Magnetization steps of spins 1/2 on a 13-site fragment of the face-centred cubic lattice

All 13 sites have spin s = 1/2. H = Σ J Sᵢ·Sⱼ over 24 bonds:
J = 1 on 1–2, 1–3, 2–3, 2–4, 2–5, 2–7, 3–5, 3–6, 3–7, 4–5, 5–6, 5–7, 7–9, 7–11, 7–12, 8–9, 8–11, 9–10, 9–11, 9–12, 10–12, 11–12, 11–13, 12–13
Bound the lowest energy E(S) of each total spin. With M the total Sᶻ, which M are provably the ground state's in H − hM?

Bounds on E(S) are rounded outwards (lower ones down, upper ones up), and the largest ε is rounded up. Gaps, steps and percentages come from the printed numbers.

The polarized state has E(13/2) = 24×0.25 = 6. A magnon Σ uᵢS⁻ᵢ lowers this by ε if εuᵢ = Σⱼ J sⱼ(uᵢ − uⱼ). Here Σⱼ J sⱼ is 1 on {1,4,6,8,10,13}, 2.5 on {2,3,5,9,11,12} and 3 on {7}, which leads to ε(ε² − (5/2)ε + 1/2)(ε² − 4ε + 11/4)⁴(ε² − (11/2)ε + 13/2) = 0. The largest ε is the top root of ε² − (11/2)ε + 13/2, just under 3.7808. Magnons are bosons whose hard cores and SᶻSᶻ repulsion (J > 0) only raise the energy, so E(13/2 − k) ≥ 6 − 3.7808k, and ε is the saturation field.

For S = 5/2, split H − (50/23)M into solvable pieces and their symmetry images, whose minima add up to a lower bound. S(A) sums the spins on the sites A, and a ⊗ b → c gives the sizes of two spins and of their sum. M′ is a piece's own M:
  (3/23) S₁·S₂ − (3/23)M′ is least at 1/2 ⊗ 1/2 → 0: (3/23)×(−3/4) − (3/23)×0 = −9/92 [12 images]
  (14/23) S₂·S(1,4) − (21/23)M′ is least at 1/2 ⊗ 1 → 1/2: (14/23)×(−1) − (21/23)×(1/2) = −49/46; likewise S₃·S(1,6), S₅·S(4,6), S₉·S(8,10), S₁₁·S(8,13) and S₁₂·S(10,13)
  (2/23) S(1,2,3)² is least at spin 1/2: (2/23)×(3/4) = 3/46; likewise S(2,4,5)², S(3,5,6)², S(8,9,11)², S(9,10,12)² and S(11,12,13)²
  (19/46) S(2,3,5,7)² − (19/23)M′ is least at spin 0: (19/46)×0 − (19/23)×0 = 0; likewise S(7,9,11,12)²
  (2/23) S(1,7)·S(2,3) − (2/23)M′ is least at 1 ⊗ 1 → 0: (2/23)×(−2) − (2/23)×0 = −4/23 [6 images]
Bonds in several pieces get their full J: 14/23 + 4/23 + 3/23 + 2/23 = 1 on 1–2; 19/23 + 4/23 = 1 on 2–3; 19/23 + 2×2/23 = 1 on 2–7 (and bonds equivalent by symmetry). The pieces' fields total 2×21/23 + 2×3/23 + 2/23 = 50/23 on 1, 4, 6, 8, 10, 13; 21/23 + 19/23 + 2×3/23 + 2×2/23 = 50/23 on 2, 3, 5, 9, 11, 12; 2×19/23 + 6×2/23 = 50/23 on 7. Subtract the squares' s(s+1) terms, 84/23. The sum is −12×9/92 − 6×49/46 + 6×3/46 − 6×4/23 − 84/23 = −273/23, so at M = S, E(S) ≥ −273/23 + (50/23)S.

A moment bound minimizes ⟨H⟩ requiring only ⟨O†O⟩ ≥ 0 for spin polynomials O of a given degree (at degree 3, scalars and vectors on connected sites), and that S² acts as S(S+1) in the moments used. From degree 2 it also uses two facts about a sector's lowest state: ⟨[H, Sᵢ·Sⱼ×Sₖ]⟩ = 0, and ⟨[O, [H, O]]⟩ ≥ 0 for O = Σ c Sᵢ·Sⱼ. At S = 5/2 the sizes are 9 (<0.1 s), 98 (0.1 s) and 232 (0.2 s) moments. Certified bounds on E(S), with the pieces retuned for each S:
S | multiplets | magnons ≥ | pieces ≥ | degree 1 ≥ | degree 2 ≥ | degree 3 ≥ | trial ≤
11/2 | 12 | 2.219 | 2.071 | −3.215 | 2.219 | 2.219 | 2.220
9/2 | 65 | −1.562 | −1.000 | −5.553 | −0.468 | −0.247 | −0.236
7/2 | 208 | −5.343 | −3.900 | −7.347 | −2.698 | −2.514 | −2.464
5/2 | 429 | −9.124 | −6.435 | −8.566 | −4.390 | −4.253 | −4.218
3/2 | 572 | −12.904 | −6.500 | −9.171 | −5.457 | −5.230 | −5.170
1/2 | 429 | −16.685 | −6.500 | −9.001 | −5.843 | −5.797 | −5.790

Relative to the spectrum's width, about 6 + 5.79 = 11.79, the worst gaps to the trial energies are 92% for magnons (at S = 1/2), 19% for pieces (at S = 5/2), 46% for degree 1 (at S = 11/2), 2.4% for degree 2 (at S = 3/2) and 0.51% for degree 3 (at S = 3/2).

M = S is lowest wherever its trial energy − hS is below the lower bound − hS′ of every other spin S′. That proves these steps below saturation:
  M = 1/2 between h = 0 and −5.23 + 5.79 = 0.56
  M = 3/2 between h = −5.17 + 5.797 = 0.627 and −4.253 + 5.17 = 0.917
  M = 5/2 between h = −4.218 + 5.23 = 1.012 and −2.514 + 4.218 = 1.704
  M = 7/2 between h = −2.464 + 4.253 = 1.789 and −0.247 + 2.464 = 2.217
  M = 9/2 between h = −0.236 + 2.514 = 2.278 and 2.219 + 0.236 = 2.455
  M = 11/2 between h = 2.22 + 0.247 = 2.467 and 6 − 2.22 = 3.78
The widest of these, at 11/13 of the full M, spans 35% of the saturation field.